Random springs in a harmonic chain of fused hexagons: the zero-point energy

Atoms of mass 1 on the infinite chain of fused hexagons (two legs ABAB…, with rungs between the A sites) have one displacement x each. An A site (1/2 of all) has 2 leg bonds and 1 rung bond, and a B site has 2 leg bonds. A bond costs ½K(x_i − x_j)², with K = 2 (leg) and 1 (rung). Independently, with probability 1/2, each rung bond has its stiffness multiplied by 4.
Bound the quantum ground-state energy per atom, e, with ħ = 1.

Bounds and ranges, including those in percent, are rounded outwards (lower ends down, upper ends up). Gaps and other percentages come from the printed bounds.

Let ξ = 1 or 4 be the factor on a rung bond's stiffness, so that ξ_k = ⟨ξᵏ⟩ = 5/2, 17/2, 65/2, 257/2, 1025/2. With D the force-constant matrix in mass-weighted coordinates, e = ½ tr √D per atom. This is 0.978054 to 0.978094 if every ξ = 1, and 1.118728 to 1.118782 if every ξ = 4. It is jointly concave in the ξ's and, as a trace norm, jointly convex in their square roots. By Jensen's inequality, the uniform crystal with ξ = 5/2 gives e ≤ 1.05634, and that with ξ = 9/4 = ⟨√ξ⟩² gives e ≥ 1.04466. Raising one ξ lowers D^(−1/2), and with it the slope of e in any other, so e is also concave in the probability. Two pure domains thus give e ≥ 1/2 × 0.978054 + 1/2 × 1.118728 ≥ 1.04839.

At most μ₀ = 1 mode per atom can have ω > 0. The moments μ_k = tr Dᵏ per atom are sums over closed walks on the springs. Staying on one has the weight K(1/m_i + 1/m_j), and stepping to another at the same atom ±K/m. Using one rung bond j times brings a factor ξ_j:
μ₁ = 4 + ½ξ₁ = 21/4
μ₂ = 24 + 4ξ₁ + ξ₂ = 85/2
μ₃ = 160 + 36ξ₁ + 12ξ₂ + 2ξ₃ = 417
μ₄ = 1120 + 320ξ₁ + 128ξ₂ + 32ξ₃ + 4ξ₄ = 4562
μ₅ = 8064 + 2800ξ₁ + 1280ξ₂ + 400ξ₃ + 80ξ₄ + 8ξ₅ = 53324

Now 2e sums ω over the modes, and μ_k sums ω²ᵏ. By Hölder's inequality, e ≤ ½√(μ₀μ₁) ≤ 1.1457 and e ≥ ½√(μ₁³/μ₂) ≥ 0.9226. Polynomials that are nonnegative for ω ≥ 0 and have no odd power beyond ω, summed over the modes, do better:
(ω − 1.5)²(ω − 3.5)²(ω² + 10ω + 30.25) = ω⁶ − 34.25ω⁴ + 576.4375ω² − 1312.5ω + 833.765625 ≥ 0, so 2625e ≤ 833.765625μ₀ + 576.4375μ₁ − 34.25μ₂ + μ₃, or e ≤ 1.0749.
ω(ω − 3)⁴(ω³ + 12ω² + 52.2ω + 86.4) = ω⁸ − 37.8ω⁶ + 567ω⁴ − 5103ω² + 6998.4ω ≥ 0, so 13996.8e ≥ 5103μ₁ − 567μ₂ + 37.8μ₃ − μ₄, or e ≥ 0.9926.

Such polynomials with n double roots need the moments up to μ_2n, and the best roots are Gauss nodes. The moments are exact, from an expansion in the fluctuations of ξ with the listed number of terms.
n | μ_2n/μ_(2n−1) | terms | e ≥ | e ≤ | gap/upper bound | seconds from n − 1 to n
2 | 10.9 | 25 | 1.008 | 1.073 | 6.1% | 0.003
3 | 12.2 | 50 | 1.0340 | 1.0589 | 2.4% | 0.002
4 | 12.7 | 86 | 1.0399 | 1.0540 | 1.3% | 0.003
5 | 12.9 | 142 | 1.0429 | 1.0524 | 0.90% | 0.003
6 | 13.0 | 220 | 1.0446 | 1.0511 | 0.62% | 0.003
8 | 13.1 | 484 | 1.0462 | 1.0500 | 0.36% | 0.005
10 | 13.1 | 1018 | 1.04719 | 1.04945 | 0.22% | 0.006
12 | 13.2 | 2012 | 1.04759 | 1.04920 | 0.15% | 0.01
14 | 13.2 | 3918 | 1.04786 | 1.04904 | 0.11% | 0.02
16 | 13.2 | 7392 | 1.04805 | 1.04895 | 0.086% | 0.05
The moments haven't caught up with the lower bound from uniform crystals, and 1.04839 ≤ e ≤ 1.04895.

The random mixture lies at most 0.054% above two pure domains. At other probabilities, with n = 15 or the domains for the lower bound:
probability | μ₁ | μ₂ | e ≥ | e ≤ | excess over domains
0.1 | 4.65 | 31.7 | 0.99212 (domains) | 0.99257 | at most 0.046%
0.25 | 4.875 | 35.75 | 1.01322 (domains) | 1.01376 | at most 0.054%
0.75 | 5.625 | 49.25 | 1.08355 (domains) | 1.08410 | at most 0.050%
0.9 | 5.85 | 53.3 | 1.10466 (domains) | 1.10512 | at most 0.042%